Ground-state bootstrap of coupled anharmonic modes

On the whole of ℝ², with ħ = 1, H = 0.5p_x² + p_y² + V and
  V = 0.5x² + 0.5x⁴ − y² + y⁴ + 0.1x²y + x²y² + xy.
Bound the ground energy E₀ on both sides.

Bounds, including derived ones, are rounded outwards (lower ones down, upper ones up). Widths, growth factors and percentages come from the printed numbers, and keep two significant digits.

The partial derivatives of V are
  V_x = 2x³ + 2xy² + 0.2xy + x + y
  V_y = 2x²y + 4y³ + 0.1x² + x − 2y
Stationarity, ⟨[H, O]⟩ = 0, gives
  O = xp_x: ⟨p_x²⟩ = 2⟨x⁴⟩ + 2⟨x²y²⟩ + 0.2⟨x²y⟩ + ⟨x²⟩ + ⟨xy⟩
  O = yp_y: ⟨p_y²⟩ = ⟨x²y²⟩ + 2⟨y⁴⟩ + 0.05⟨x²y⟩ + 0.5⟨xy⟩ − ⟨y²⟩
  O = p_x: 2⟨x³⟩ + 2⟨xy²⟩ + 0.2⟨xy⟩ + ⟨x⟩ + ⟨y⟩ = 0
  O = p_y: 2⟨x²y⟩ + 4⟨y³⟩ + 0.1⟨x²⟩ + ⟨x⟩ − 2⟨y⟩ = 0
So E₀ = ⟨ε⟩, with ε = 1.5x⁴ + 3x²y² + 3y⁴ + 0.25x²y + x² + 2xy − 2y².

Every state has ⟨O†O⟩ ≥ 0, and the ground state also has ⟨O†[H, O]⟩ ≥ 0, as O cannot lower its energy. For O = ∂_x + W, with a polynomial W, these are ⟨P⟩ ≥ 0 and ⟨N⟩ ≥ 0, where
  P = xV_x + W² − W_x, N = ½V_xx − 2WV_x + 0.5W_x² + W_y², and likewise in the other variables, with their own ⟨p²⟩ from above as the first term of P.

From below:
  O = ∂_x + 1.7x + 0.3y: P₁ = 2x⁴ + 2x²y² + 0.2x²y + 3.89x² + 2.02xy + 0.09y² − 1.7
  O = ∂_y + 0.3x + 0.8y + 0.1x²: P₂ = 0.01x⁴ + x²y² + 2y⁴ + 0.06x³ + 0.21x²y + 0.09x² + 0.98xy − 0.36y² − 0.8
  ε − 0.5P₁ − P₂ = 0.49x⁴ + x²y² + y⁴ − 0.06x³ − 0.06x²y − 1.035x² + 0.01xy − 1.685y² + 1.65
This equals 0.84 + vᵀGv, where the positive pivots of G's Gaussian elimination show that it is a sum of squares:
  v = (y², xy, x², x, 1), G = [1, 0, 0.48, 0, −0.8425; 0, 0.04, 0, −0.03, 0.005; 0.48, 0, 0.49, −0.03, −0.54; 0, −0.03, −0.03, 0.045, 0; −0.8425, 0.005, −0.54, 0, 0.81], pivots ≈ 1.0, 0.040, 0.26, 0.019, 0.021
Hence E₀ ≥ 0.84.

From above:
  O = ∂_x + 2.3x + 0.1y: N₃ = −9.2x⁴ − 0.4x³y − 9.2x²y² − 0.4xy³ − 0.92x²y − 0.04xy² − 1.6x² − 4.8xy + 0.8y² + 0.1y + 3.155
  O = ∂_y + 0.1x + 2.2y: N₄ = −0.4x³y − 8.8x²y² − 0.8xy³ − 17.6y⁴ − 0.02x³ − 0.44x²y + 0.8x² − 4xy + 14.8y² + 3.845
  −ε − 0.2N₃ − 0.2N₄ = 0.34x⁴ + 0.16x³y + 0.6x²y² + 0.24xy³ + 0.52y⁴ + 0.004x³ + 0.022x²y + 0.008xy² − 0.84x² − 0.24xy − 1.12y² − 0.02y − 1.4
This equals −2.13 + vᵀGv:
  v = (y², xy, x², y, x, 1), G = [0.52, 0.12, 0.27, 0, 0, −0.57; 0.12, 0.06, 0.08, 0.004, −0.0013, −0.13; 0.27, 0.08, 0.34, 0.0123, 0.002, −0.43; 0, 0.004, 0.0123, 0.02, 0.01, −0.01; 0, −0.0013, 0.002, 0.01, 0.02, 0; −0.57, −0.13, −0.43, −0.01, 0, 0.73], pivots ≈ 0.52, 0.032, 0.19, 0.019, 0.015, 0.0081
Hence E₀ ≤ 2.13.

Give weight 1 to x and y and weight 2 to each momentum. Both conditions, for all O up to a total weight, and stationarity, for products of two such O, form a semidefinite program in the moments. Its least and greatest ⟨H⟩ bound E₀, and its duals are checked exactly. The width between the bounds is relative to the zero-point energy, E₀ − min V ≈ 1.83.

constraints | free moments | lower | upper | width | seconds
⟨V⟩ with position moments only | 14 | −0.3803 | none | — | 0.01
weight 2, without ⟨O†[H, O]⟩ ≥ 0 | 11 | 0.90 | none | — | 0.02
weight 2 (8 operators) | 17 | 0.90 | 2.04 | 0.62 | 0.03
weight 3 (16 operators) | 35 | 1.4421 | 1.543 | 0.055 | 0.08
weight 4 (30 operators) | 52 | 1.450340 | 1.4519 | 8.5×10⁻⁴ | 0.4
weight 5 (50 operators) | 85 | 1.45039097 | 1.4503942 | 1.8×10⁻⁶ | 3
weight 6 (80 operators) | 115 | 1.45039115 | 1.45039118 | 1.6×10⁻⁸ | 14

Trial states give E₀ ≤ 1.480 (Hartree product) and E₀ ≤ 1.45039116 (44 oscillator states a variable). The bootstrap's upper bound passes the first at weight 4.

With constraints left out at weight 4, each bound's distance from the opposite end of the best interval, [1.45039115, 1.45039116], grows by the factor in brackets:

restriction | lower | upper
momenta appear in no product | 1.433 (×340) | 2.02 (×380)
no product of two momenta | 1.44997 (×8.2) | 1.4527 (×1.5)
⟨O†[H, O]⟩ ≥ 0 only to weight 3, stationarity kept | 1.4421 (×160) | 1.543 (×61)
no O of weight 4 acts on x | 1.44968 (×14) | 1.478 (×18)
no O of weight 4 acts on y | 1.4427 (×150) | 1.536 (×57)

The same constraints bound other means. The further columns are uncertified.

mean of | certified at weight 4 | a loose optimum at weight 2, without ⟨O†[H, O]⟩ ≥ 0 | Hartree product state
x | [0.00481, 0.00567] | 0.0064 | 0.0033
y | [−0.0119, −0.0095] | −0.0052 | −0.011
x² | [0.28227, 0.28250] | 0.32 | 0.27
y² | [0.4302, 0.4319] | 0.68 | 0.42
xy | [−0.05103, −0.05049] | −0.12 | 0 within 10⁻⁴
x⁴ | [0.22470, 0.22503] | 0.10 | 0.21
p_x² | [0.91389, 0.91441] | 0.84 | 0.92

The covariance of x and y is in [−0.05099, −0.05042], so they are anticorrelated. The variance of x is at least 0.282, so the dipole sum rule makes its polarizability at least 4 × 0.282² ≥ 0.318. A Gaussian with variances 0.27 and 0.39, centred at (0, −0.01), gives E₀ ≤ 1.5199, above the best upper bound by 3.8% of the zero-point energy.